Adding strictly correlated electrons to 6 sites of a triangular lattice

A finite lattice model has any number of electrons, at most one per site. Along two unit vectors at 60°, the sites are A (0,0), B (0,1), C (6,0), D (5,1), E (6,1), F (4,2):

  A           C
   B         D E
            F

The Coulomb pair energy 36/r is rounded to w = 36, 21, 18, 8, 7, 7, 6, 6, 5 at squared distances r² = 1, 3, 4, 21, 25, 28, 31, 36, 43. For 0 ≤ x ≤ 1 the mean occupations are ρ = A x, B x, C 0.5, D 0.7, E 0.5, F 0.9. A plan is a mixture of configurations (lists of occupied sites) with these means, and V(x) is the least mean repulsion of any plan.

The pair energies are
   B C  D  E  F
A 36 6  6  5  7
B    6  7  6  8
C      36 36 18
D         36 36
E            21

Lower bounds. For a potential u on the sites, let c be the least of repulsion minus summed u over the 64 configurations. Averaging over a plan gives V(x) ≥ c + Σ u_i ρ_i(x), a line of slope u_A + u_B. Each u below is optimal at the stated x, and a configuration that attains c is in brackets.
1. At x = 0, u = (11, 13, 54, 72, 57, 57) has c = 47 − 140 = −93 (ADE) and Σuρ = 157.2 + 24x, so V ≥ 64.2 + 24x.
2. At x = 1, u = (55, 57, 66, 85, 68, 72) has c = 166 − 335 = −169 (ABCDF) and Σuρ = 191.3 + 112x, so V ≥ 22.3 + 112x.
3. Lines 1 and 2 cross at x ≈ 0.48, where u = (19, 21, 60, 79, 62, 64) has c = 109 − 222 = −113 (ACDF) and Σuρ = 173.9 + 40x, so V ≥ 60.9 + 40x.
4. Lines 1 and 3 cross at x ≈ 0.21, where u = (18, 20, 59, 78, 62, 64) has c = 111 − 222 = −111 (ADEF) and Σuρ = 172.7 + 38x, so V ≥ 61.7 + 38x.
5. Lines 2 and 3 cross at x ≈ 0.54, where u = (47, 49, 60, 79, 62, 64) has c = 96 − 237 = −141 (ABDE) and Σuρ = 173.9 + 96x, so V ≥ 32.9 + 96x.
6. Lines 1 and 4 cross at x ≈ 0.18, where u = (12, 14, 54, 72, 57, 58) has c = 47 − 141 = −94 (ADE) and Σuρ = 158.1 + 26x, so V ≥ 64.1 + 26x.
7. Lines 2 and 5 cross at x ≈ 0.66, where u = (49, 51, 60, 79, 62, 66) has c = 81 − 226 = −145 (ABCF) and Σuρ = 175.7 + 100x, so V ≥ 30.7 + 100x.

Upper bounds. At both ends, and wherever the highest line changes, a plan attains it:
x = 0: 0.3 CEF + 0.3 DF + 0.2 CDF + 0.1 DE + 0.1 DEF costs 0.3·75 + 0.3·36 + 0.2·90 + 0.1·36 + 0.1·93 = 64.2.
Lines 1 and 6, x = 0.1/2 = 0.05: 0.3 CEF + 0.3 DF + 0.2 CDF + 0.1 DEF + 0.05 ADE + 0.05 BDE costs 0.3·75 + 0.3·36 + 0.2·90 + 0.1·93 + 0.05·47 + 0.05·49 = 65.4.
Lines 6 and 4, x = 2.4/12 = 0.2: 0.3 CDF + 0.3 DEF + 0.2 BCF + 0.1 ADE + 0.1 AEF costs 0.3·90 + 0.3·93 + 0.2·32 + 0.1·47 + 0.1·33 = 69.3.
Lines 4 and 3, x = 0.8/2 = 0.4: 0.4 ADEF + 0.3 BCF + 0.2 CDF + 0.1 BDE costs 0.4·111 + 0.3·32 + 0.2·90 + 0.1·49 = 76.9.
Lines 3 and 5, x = 28/56 = 0.5: 0.4 ADEF + 0.3 BCF + 0.2 BCDF + 0.1 ADE costs 0.4·111 + 0.3·32 + 0.2·111 + 0.1·47 = 80.9.
Lines 5 and 7, x = 2.2/4 = 0.55: 0.4 ADEF + 0.3 BCF + 0.15 BCDF + 0.1 ABDE + 0.05 ACDF costs 0.4·111 + 0.3·32 + 0.15·111 + 0.1·96 + 0.05·109 = 85.7.
Lines 7 and 2, x = 8.4/12 = 0.7: 0.3 ABEF + 0.3 BCDF + 0.2 ACDF + 0.1 ABDE + 0.1 ADEF costs 0.3·83 + 0.3·111 + 0.2·109 + 0.1·96 + 0.1·111 = 100.7.
x = 1: 0.3 ABCEF + 0.3 ABDF + 0.2 ABCDF + 0.1 ABDE + 0.1 ABDEF costs 0.3·149 + 0.3·100 + 0.2·166 + 0.1·96 + 0.1·168 = 134.3.
Mixing neighbouring plans attains it in between, so V is exact throughout. Its greatest sag below its end-to-end chord is 18.35, and relative to that the largest gap was 24% with 2 lines, 11% with 3 or 4 and 2.5% with 5 or 6.

At a kink two potentials are optimal, so their difference stops a combination of counts n from fluctuating:
x | slope | in every optimal plan
0.05 | 24 → 26 | n(ABF) = 1
0.2 | 26 → 38 | 6n(ABDF) + 5n(CE) = 17
0.4 | 38 → 40 | n(ABCD) = 2
0.5 | 40 → 96 | n(AB) = 1
0.55 | 96 → 100 | n(ABF) = 2
0.7 | 100 → 112 | n(ABCDEF) = 4
For any bias b between 40 and 96, V(x) − bx is least at x = 0.5. Of the slope's overall rise of 88, the kinks where the total number is sharp carry 12 at x = 0.2 (three electrons) and 12 at x = 0.7 (four electrons).